Ground-state bootstrap of a soft mode with three components

On the whole of ℝ³, with ħ = 1, H = ½(p_x² + p_y² + p_z²) + V and
  V = 3(x² + y² + z²) − 0.25(x² + y² + z²)² + 0.25(x²y² + x²z² + y²z²) + 0.1(x² + y² + z²)³.
Bound the ground energy E₀ on both sides.

Bounds, including derived ones, are rounded outwards (lower ones down, upper ones up). Widths and growth factors come from the printed numbers.

Expanded, V = 0.1x⁶ + 0.3x⁴y² + 0.3x⁴z² + 0.3x²y⁴ + 0.6x²y²z² + 0.3x²z⁴ + 0.1y⁶ + 0.3y⁴z² + 0.3y²z⁴ + 0.1z⁶ − 0.25x⁴ − 0.25x²y² − 0.25x²z² − 0.25y⁴ − 0.25y²z² − 0.25z⁴ + 3x² + 3y² + 3z². The ground state is invariant under z → −z, y → −y, x → −x, (y, z) → (z, y) and (x, y) → (y, x). The partial derivatives of V are
  V_x = 0.6x⁵ + 1.2x³y² + 1.2x³z² + 0.6xy⁴ + 1.2xy²z² + 0.6xz⁴ − x³ − 0.5xy² − 0.5xz² + 6x
  V_y = 0.6x⁴y + 1.2x²y³ + 1.2x²yz² + 0.6y⁵ + 1.2y³z² + 0.6yz⁴ − 0.5x²y − y³ − 0.5yz² + 6y
  V_z = 0.6x⁴z + 1.2x²y²z + 1.2x²z³ + 0.6y⁴z + 1.2y²z³ + 0.6z⁵ − 0.5x²z − 0.5y²z − z³ + 6z
Stationarity, ⟨[H, O]⟩ = 0, gives
  O = xp_x: ⟨p_x²⟩ = 0.6⟨x⁶⟩ + 1.2⟨x⁴y²⟩ + 1.2⟨x⁴z²⟩ + 0.6⟨x²y⁴⟩ + 1.2⟨x²y²z²⟩ + 0.6⟨x²z⁴⟩ − ⟨x⁴⟩ − 0.5⟨x²y²⟩ − 0.5⟨x²z²⟩ + 6⟨x²⟩
So E₀ = ⟨ε⟩, with ε = 0.4x⁶ + 1.2x⁴y² + 1.2x⁴z² + 1.2x²y⁴ + 2.4x²y²z² + 1.2x²z⁴ + 0.4y⁶ + 1.2y⁴z² + 1.2y²z⁴ + 0.4z⁶ − 0.75x⁴ − 0.75x²y² − 0.75x²z² − 0.75y⁴ − 0.75y²z² − 0.75z⁴ + 6x² + 6y² + 6z².

Every state has ⟨O†O⟩ ≥ 0, and the ground state also has ⟨O†[H, O]⟩ ≥ 0, as O cannot lower its energy. For O = ∂_x + W, with a polynomial W, these are ⟨P⟩ ≥ 0 and ⟨N⟩ ≥ 0, where
  P = xV_x + W² − W_x, N = ½V_xx − 2WV_x + 0.5|∇W|², and likewise in the other variables.

From below:
  O = ∂_x + 2.4x − 0.02x³ + 0.03xy² + 0.03xz²: P₁ = 0.6004x⁶ + 1.1988x⁴y² + 1.1988x⁴z² + 0.6009x²y⁴ + 1.2018x²y²z² + 0.6009x²z⁴ − 1.096x⁴ − 0.356x²y² − 0.356x²z² + 11.82x² − 0.03y² − 0.03z² − 2.4
  O = ∂_y + 2.4y + 0.03x²y − 0.02y³ + 0.03yz²: P₂ = 0.6009x⁴y² + 1.1988x²y⁴ + 1.2018x²y²z² + 0.6004y⁶ + 1.1988y⁴z² + 0.6009y²z⁴ − 0.356x²y² − 1.096y⁴ − 0.356y²z² − 0.03x² + 11.82y² − 0.03z² − 2.4
  O = ∂_z + 2.4z + 0.03x²z + 0.03y²z − 0.02z³: P₃ = 0.6009x⁴z² + 1.2018x²y²z² + 1.1988x²z⁴ + 0.6009y⁴z² + 1.1988y²z⁴ + 0.6004z⁶ − 0.356x²z² − 0.356y²z² − 1.096z⁴ − 0.03x² − 0.03y² + 11.82z² − 2.4
  ε − 0.5P₁ − 0.5P₂ − 0.5P₃ = 0.0998x⁶ + 0.30015x⁴y² + 0.30015x⁴z² + 0.30015x²y⁴ + 0.5973x²y²z² + 0.30015x²z⁴ + 0.0998y⁶ + 0.30015y⁴z² + 0.30015y²z⁴ + 0.0998z⁶ − 0.202x⁴ − 0.394x²y² − 0.394x²z² − 0.202y⁴ − 0.394y²z² − 0.202z⁴ + 0.12x² + 0.12y² + 0.12z² + 3.6
This equals 3.6 + Σ vᵀGv, where the positive pivots of G's Gaussian elimination show that it is a sum of squares:
  v = (xz², xy², x³, x), G = [0.16415, 0.09865, 0.065075, −0.098; 0.09865, 0.16415, 0.065075, −0.099; 0.065075, 0.065075, 0.0998, −0.101; −0.098, −0.099, −0.101, 0.12], pivots ≈ 0.16, 0.10, 0.068, 0.0058
  v = (yz², y³, x²y, y), G = [0.16415, 0.065075, 0.1, −0.098; 0.065075, 0.0998, 0.068, −0.101; 0.1, 0.068, 0.17, −0.098; −0.098, −0.101, −0.098, 0.12], pivots ≈ 0.16, 0.074, 0.098, 0.0072
  v = (z³, y²z, x²z, z), G = [0.0998, 0.068, 0.068, −0.101; 0.068, 0.17, 0.1, −0.099; 0.068, 0.1, 0.17, −0.099; −0.101, −0.099, −0.099, 0.12], pivots ≈ 0.10, 0.12, 0.10, 0.0075
Hence E₀ ≥ 3.6.

From above:
  O = ∂_x + 2.6x: N₄ = −3.12x⁶ − 6.24x⁴y² − 6.24x⁴z² − 3.12x²y⁴ − 6.24x²y²z² − 3.12x²z⁴ + 6.7x⁴ + 4.4x²y² + 4.4x²z² + 0.3y⁴ + 0.6y²z² + 0.3z⁴ − 32.7x² − 0.25y² − 0.25z² + 6.38
  O = ∂_y + 2.6y: N₅ = −3.12x⁴y² − 6.24x²y⁴ − 6.24x²y²z² − 3.12y⁶ − 6.24y⁴z² − 3.12y²z⁴ + 0.3x⁴ + 4.4x²y² + 0.6x²z² + 6.7y⁴ + 4.4y²z² + 0.3z⁴ − 0.25x² − 32.7y² − 0.25z² + 6.38
  O = ∂_z + 2.6z: N₆ = −3.12x⁴z² − 6.24x²y²z² − 6.24x²z⁴ − 3.12y⁴z² − 6.24y²z⁴ − 3.12z⁶ + 0.3x⁴ + 0.6x²y² + 4.4x²z² + 0.3y⁴ + 4.4y²z² + 6.7z⁴ − 0.25x² − 0.25y² − 32.7z² + 6.38
  −ε − 0.197N₄ − 0.197N₅ − 0.197N₆ = 0.21464x⁶ + 0.64392x⁴y² + 0.64392x⁴z² + 0.64392x²y⁴ + 1.28784x²y²z² + 0.64392x²z⁴ + 0.21464y⁶ + 0.64392y⁴z² + 0.64392y²z⁴ + 0.21464z⁶ − 0.6881x⁴ − 1.1018x²y² − 1.1018x²z² − 0.6881y⁴ − 1.1018y²z² − 0.6881z⁴ + 0.5404x² + 0.5404y² + 0.5404z² − 3.77058
This equals −3.794 + Σ vᵀGv:
  v = (z², y², x², 1), G = [0.0075, 0.0073, 0.0073, −0.01175; 0.0073, 0.0075, 0.0073, −0.01175; 0.0073, 0.0073, 0.0075, −0.01175; −0.01175, −0.01175, −0.01175, 0.02342], pivots ≈ 0.0075, 3.9×10⁻⁴, 3.0×10⁻⁴, 0.0047
  v = (xz², xy², x³, x), G = [0.30012, 0.21472, 0.17186, −0.2791; 0.21472, 0.30012, 0.17186, −0.2791; 0.17186, 0.17186, 0.21464, −0.3478; −0.2791, −0.2791, −0.3478, 0.5639], pivots ≈ 0.30, 0.15, 0.10, 3.3×10⁻⁴
  v = (yz², y³, x²y, y), G = [0.30012, 0.17186, 0.2146, −0.2791; 0.17186, 0.21464, 0.1719, −0.3478; 0.2146, 0.1719, 0.3002, −0.2791; −0.2791, −0.3478, −0.2791, 0.5639], pivots ≈ 0.30, 0.12, 0.13, 3.3×10⁻⁴
  v = (z³, y²z, x²z, z), G = [0.21464, 0.1719, 0.1719, −0.3478; 0.1719, 0.3002, 0.2146, −0.2791; 0.1719, 0.2146, 0.3002, −0.2791; −0.3478, −0.2791, −0.2791, 0.5639], pivots ≈ 0.21, 0.16, 0.13, 3.3×10⁻⁴
Hence E₀ ≤ 3.794.

Give weight 1 to x, y and z and weight 3 to each momentum. Both conditions, for all O up to a total weight, and stationarity, for products of two such O, form a semidefinite program in the moments. Its least and greatest ⟨H⟩ bound E₀, and its duals are checked exactly. The width between the bounds is relative to the zero-point energy, E₀ − min V ≈ 3.64.

constraints | free moments | lower | upper | width | seconds
⟨V⟩ with position moments only | 6 | −0.0001 | none | — | 0.03
weight 3, without ⟨O†[H, O]⟩ ≥ 0 | 6 | 3.612 | none | — | 0.07
weight 3 (23 operators) | 8 | 3.612 | 3.705 | 0.026 | 0.09
weight 4 (47 operators) | 16 | 3.6348 | 3.6436 | 0.0024 | 0.2
weight 5 (86 operators) | 26 | 3.637355 | 3.63768 | 8.9×10⁻⁵ | 0.4
weight 6 (150 operators) | 40 | 3.63737388 | 3.6373760 | 5.8×10⁻⁷ | 0.8
weight 7 (249 operators) | 61 | 3.63737439 | 3.63737442 | 8.2×10⁻⁹ | 2

Trial states give E₀ ≤ 3.63809 (Hartree product) and E₀ ≤ 3.63737440 (24 oscillator states a variable). The bootstrap's upper bound passes the first at weight 5.

With constraints left out at weight 4, each bound's distance from the opposite end of the best interval, [3.63737439, 3.63737440], grows by the factor in brackets:

restriction | lower | upper
momenta appear in no product | 3.612 (×9.9) | 3.698 (×9.7)
no O above weight 3 mixes variables | 3.612 (×9.9) | 3.705 (×11)
no O above weight 3 mixes three variables | 3.6348 (×1.0) | 3.6444 (×1.1)
⟨O†[H, O]⟩ ≥ 0 only to weight 3, stationarity kept | 3.612 (×9.9) | 3.652 (×2.3)
⟨O†O⟩ only to weight 3 | 3.612 (×9.9) | 3.705 (×11)

The same constraints bound other means. The further columns are uncertified.

mean of | certified at weight 4 | a loose optimum at weight 3, without ⟨O†[H, O]⟩ ≥ 0 | Hartree product state
x² | [0.2032, 0.2043] | 0.2074 | 0.20
x²y² | [0.0405, 0.0421] | 0.043 | 0.041
x⁴ | [0.1230, 0.1282] | 0.1295 | 0.12
p_x² | [1.2268, 1.2310] | 1.21 | 1.23

The loose optimum has ⟨x⁴⟩/⟨x²⟩² = 3.01, while the true ratio is in [2.94, 3.11]. The covariance of x² and y² is in [−0.0013, 0.0009], which leaves its sign open. The harmonic approximation min V + ½Σω, with min V ≈ 0 and ω ≈ 2.449, 2.449, 2.449, gives 3.6735, which is provably too high.